Order of two Bloch levels at M in a square lattice with plane group p4

A particle in the infinite continuum has H = −∇² + V, with

V = −0.6 C₁ + 0.2 C₂ − 0.2 C₃
C₁ = cos x cos y
C₂ = cos 2x + cos 2y
C₃ = cos(2x + y) + cos(x − 2y)

Lengths are in units of a/2π and energies of (2πħ/a)²/2m, for a square of side a. Reciprocal vectors G = (h, j) have integer entries, and |G|² = h² + j².

At Bloch vector k = (1/2, 1/2), sector A is odd under (x, y) → (−y, x). Sector B is even under (−y, x). Bound their lowest levels, E_A and E_B, and Δ = E_B − E_A.

Bounds are rounded outwards (lower ones down, upper ones up). Percentages and bounds on Δ come from the printed numbers.

Term by term V ≥ −(0.6×1 + 0.2×2 + 0.2×2) = −1.4, and subdividing the cell proves V ≥ v = −0.601.

Sector A has symmetrized waves of kinetic energy 0.5, 2.5, 2.5, …, of which 14 are needed.

function | kinetic energy t | mean square
f₁ = sin(x/2) sin(y/2) | 0.5 | 1/4
f₂ = cos(3x/2 + y/2) − cos(x/2 − 3y/2) | 2.5 | 1
f₃ = cos(3x/2 − y/2) − cos(x/2 + 3y/2) | 2.5 | 1
f₄ = sin(3x/2) sin(3y/2) | 4.5 | 1/4
f₅ = cos(5x/2 + y/2) − cos(x/2 − 5y/2) | 6.5 | 1
f₆ = cos(5x/2 − y/2) − cos(x/2 + 5y/2) | 6.5 | 1
f₇ = cos(5x/2 + 3y/2) − cos(3x/2 − 5y/2) | 8.5 | 1
f₈ = cos(5x/2 − 3y/2) − cos(3x/2 + 5y/2) | 8.5 | 1
f₉ = cos(7x/2 − y/2) − cos(x/2 + 7y/2) | 12.5 | 1
f₁₀ = sin(5x/2) sin(5y/2) | 12.5 | 1/4
f₁₁ = cos(7x/2 + 3y/2) − cos(3x/2 − 7y/2) | 14.5 | 1
f₁₂ = cos(7x/2 − 3y/2) − cos(3x/2 + 7y/2) | 14.5 | 1
f₁₃ = cos(9x/2 + y/2) − cos(x/2 − 9y/2) | 20.5 | 1
f₁₄ = cos(9x/2 + 3y/2) − cos(3x/2 − 9y/2) | 22.5 | 1

C₁f₁ = (1/4) f₁ + (1/8) f₂ − (1/8) f₃ + (1/4) f₄
C₂f₁ = (1/4) f₂ − (1/4) f₃ − (1/4) f₅ + (1/4) f₆
C₃f₁ = −(1/4) f₂ − (1/2) f₄ + (1/4) f₅ − (1/4) f₇
Vf₁ = −0.15 f₁ + 0.025 f₂ + 0.025 f₃ − 0.05 f₄ − 0.1 f₅ + 0.05 f₆ + 0.05 f₇
C₁f₅ = (1/4) f₃ − (1/2) f₄ + (1/4) f₉ + (1/4) f₁₁
C₂f₅ = −f₁ + (1/2) f₈ − f₁₀ + (1/2) f₁₃
C₃f₅ = f₁ − (1/2) f₈ + (1/2) f₁₂ + (1/2) f₁₄
Vf₅ = −0.4 f₁ − 0.15 f₃ + 0.3 f₄ + 0.2 f₈ − 0.15 f₉ − 0.2 f₁₀ − 0.15 f₁₁ − 0.1 f₁₂ + 0.1 f₁₃ − 0.1 f₁₄

So f₁ has energy θ = 0.5 − 0.15 = 0.35, and squared couplings (after normalization) w₂ = 0.025²×4 = 0.0025, w₃ = 0.025²×4 = 0.0025, w₄ = 0.05² = 0.0025, w₅ = 0.1²×4 = 0.04, w₆ = 0.05²×4 = 0.01 and w₇ = 0.05²×4 = 0.01. Orthogonal to f₁ and f₅, H ≥ t + v ≥ 2.5 − 0.601 = 1.899. So E = 0.3368 is a lower bound if the Schur complement of H − E on f₁ and f₅ is nonnegative. Each other function lowers that by at most the product of its couplings over t + v − E, which leaves 1/4 × [[a, b], [b, c]], with
a = 0.0132 − 0.005/1.5622 − 0.0025/3.5622 − 0.01/5.5622 − 0.01/7.5622 ≥ 0.00617
c = 24.6528 − 0.09/1.5622 − 0.09/3.5622 − 0.16/7.5622 − 0.13/11.5622 − 0.13/13.5622 − 0.04/19.5622 − 0.04/21.5622 ≥ 24.52403
|b| = |−0.4 + 0.015/1.5622 + 0.015/3.5622| ≤ 0.38619
As a > 0 and ac ≥ b², E_A ≥ 0.3368. From above, f₁ + u f₅ has energy (0.35 − 0.8 u + 26 u²)/(1 + 4 u²), and u = 0.016 gives E_A ≤ 0.3436.

Sector B starts at t = 0.5, 2.5, 2.5, …, of which twelve are needed.

function | t | mean square
g₁ = cos(x/2) cos(y/2) | 0.5 | 1/4
g₂ = cos(3x/2 + y/2) + cos(x/2 − 3y/2) | 2.5 | 1
g₃ = cos(3x/2 − y/2) + cos(x/2 + 3y/2) | 2.5 | 1
g₄ = cos(3x/2) cos(3y/2) | 4.5 | 1/4
g₅ = cos(5x/2 + y/2) + cos(x/2 − 5y/2) | 6.5 | 1
g₆ = cos(5x/2 − y/2) + cos(x/2 + 5y/2) | 6.5 | 1
g₇ = cos(5x/2 + 3y/2) + cos(3x/2 − 5y/2) | 8.5 | 1
g₈ = cos(7x/2 − y/2) + cos(x/2 + 7y/2) | 12.5 | 1
g₉ = cos(5x/2) cos(5y/2) | 12.5 | 1/4
g₁₀ = cos(7x/2 + 3y/2) + cos(3x/2 − 7y/2) | 14.5 | 1
g₁₁ = cos(7x/2 − 3y/2) + cos(3x/2 + 7y/2) | 14.5 | 1
g₁₂ = cos(7x/2 + 5y/2) + cos(5x/2 − 7y/2) | 18.5 | 1

C₁g₁ = (1/4) g₁ + (1/8) g₂ + (1/8) g₃ + (1/4) g₄
C₂g₁ = (1/4) g₂ + (1/4) g₃ + (1/4) g₅ + (1/4) g₆
C₃g₁ = (1/4) g₂ + (1/2) g₄ + (1/4) g₅ + (1/4) g₇
Vg₁ = −0.15 g₁ − 0.075 g₂ − 0.025 g₃ − 0.25 g₄ + 0.05 g₆ − 0.05 g₇
C₁g₄ = (1/4) g₁ + (1/8) g₅ + (1/8) g₆ + (1/4) g₉
C₂g₄ = (1/4) g₂ + (1/4) g₃ + (1/4) g₁₀ + (1/4) g₁₁
C₃g₄ = (1/2) g₁ + (1/4) g₆ + (1/4) g₈ + (1/4) g₁₂
Vg₄ = −0.25 g₁ + 0.05 g₂ + 0.05 g₃ − 0.075 g₅ − 0.125 g₆ − 0.05 g₈ − 0.15 g₉ + 0.05 g₁₀ + 0.05 g₁₁ − 0.05 g₁₂

Here θ = 0.5 − 0.15 = 0.35, and w₂ = 0.075²×4 = 0.0225, w₃ = 0.025²×4 = 0.0025, w₄ = 0.25² = 0.0625, w₆ = 0.05²×4 = 0.01 and w₇ = 0.05²×4 = 0.01. Keeping g₁ and g₄, with E = 0.3179 below 2.5 − 0.601:
a = 0.0321 − 0.025/1.5811 − 0.01/5.5811 − 0.01/7.5811 ≥ 0.01317
c = 4.1821 − 0.02/1.5811 − 0.085/5.5811 − 0.0325/11.5811 − 0.02/13.5811 − 0.01/17.5811 ≥ 4.14937
|b| = |−0.25 + 0.02/1.5811 + 0.025/5.5811| ≤ 0.23288
As a > 0 and ac ≥ b², E_B ≥ 0.3179. From above, g₁ + u g₄ has energy (0.35 − 0.5 u + 4.5 u²)/(1 + u²), and u = 0.06 gives E_B ≤ 0.3350.

So far −0.0257 ≤ Δ ≤ −0.0018, which already puts B lower. Now let P project on a sector's n functions of least kinetic energy, listed above or not. Ritz's upper bound ignores the rest. Schur's lower bound keeps the couplings to them, but lowers V to −0.601 among them. Aronszajn's lowers W = V + 0.601 ≥ 0 to WP(PWP)⁻¹PW, and also bounds the second level, which Temple's inequality needs.

sector | n | Ritz (upper) | Schur | Aronszajn | Temple | (upper − best lower)/splitting | time
A | 1 | 0.350 | 0.335 | 0.336 | 0.306 | 86% | 3 ms
A | 3 | 0.348 | 0.336 | 0.337 | 0.317 | 67% | 3 ms
A | 8 | 0.338137 | 0.338126 | 0.338126 | 0.338063 | 0.067% | 3 ms
A | 19 | 0.33812680 | 0.33812673 | 0.33812673 | 0.33812610 | 0.00043% | 3 ms
B | 1 | 0.350 | 0.313 | 0.316 | 0.280 | 208% | 2 ms
B | 3 | 0.338 | 0.318 | 0.319 | 0.297 | 116% | 2 ms
B | 8 | 0.321784 | 0.321760 | 0.321761 | 0.321630 | 0.14% | 2 ms
B | 19 | 0.32176218 | 0.32176210 | 0.32176210 | 0.32176127 | 0.00049% | 4 ms

Hence −0.01636470 ≤ Δ ≤ −0.01636455, and B is lower. Among all the levels at this k (uncertified), E_A is band 2 and E_B is band 1.

First-order perturbation theory gives Δ = 0, missing the splitting. Second order gives 0.35 − 0.005/2 − 0.0025/4 − 0.05/6 − 0.01/8 ≈ 0.33729 for A, which is provably too low, by about 5.1% of |Δ|. For B it gives 0.35 − 0.025/2 − 0.0625/4 − 0.01/6 − 0.01/8 ≈ 0.31896, which is provably too low, by about 17% of |Δ|.

Against E_A ≈ 0.338126739 (from a more precise calculation), at n = 8 the Ritz value, 0.338136838, is 0.000010099 too high and the Schur bound, 0.338126189, is 0.000000550 too low. The omitted part of the state has mean kinetic energy 14 and mean potential 0.12 (uncertified), where the bound assumes −0.601. Giving every omitted function the least of their kinetic energies, 12.5, makes the Schur bound 0.338123689, which multiplies its error by 5.5. Using the floor −1.4 instead makes the Schur bound 0.338125514, which multiplies its error by 2.2.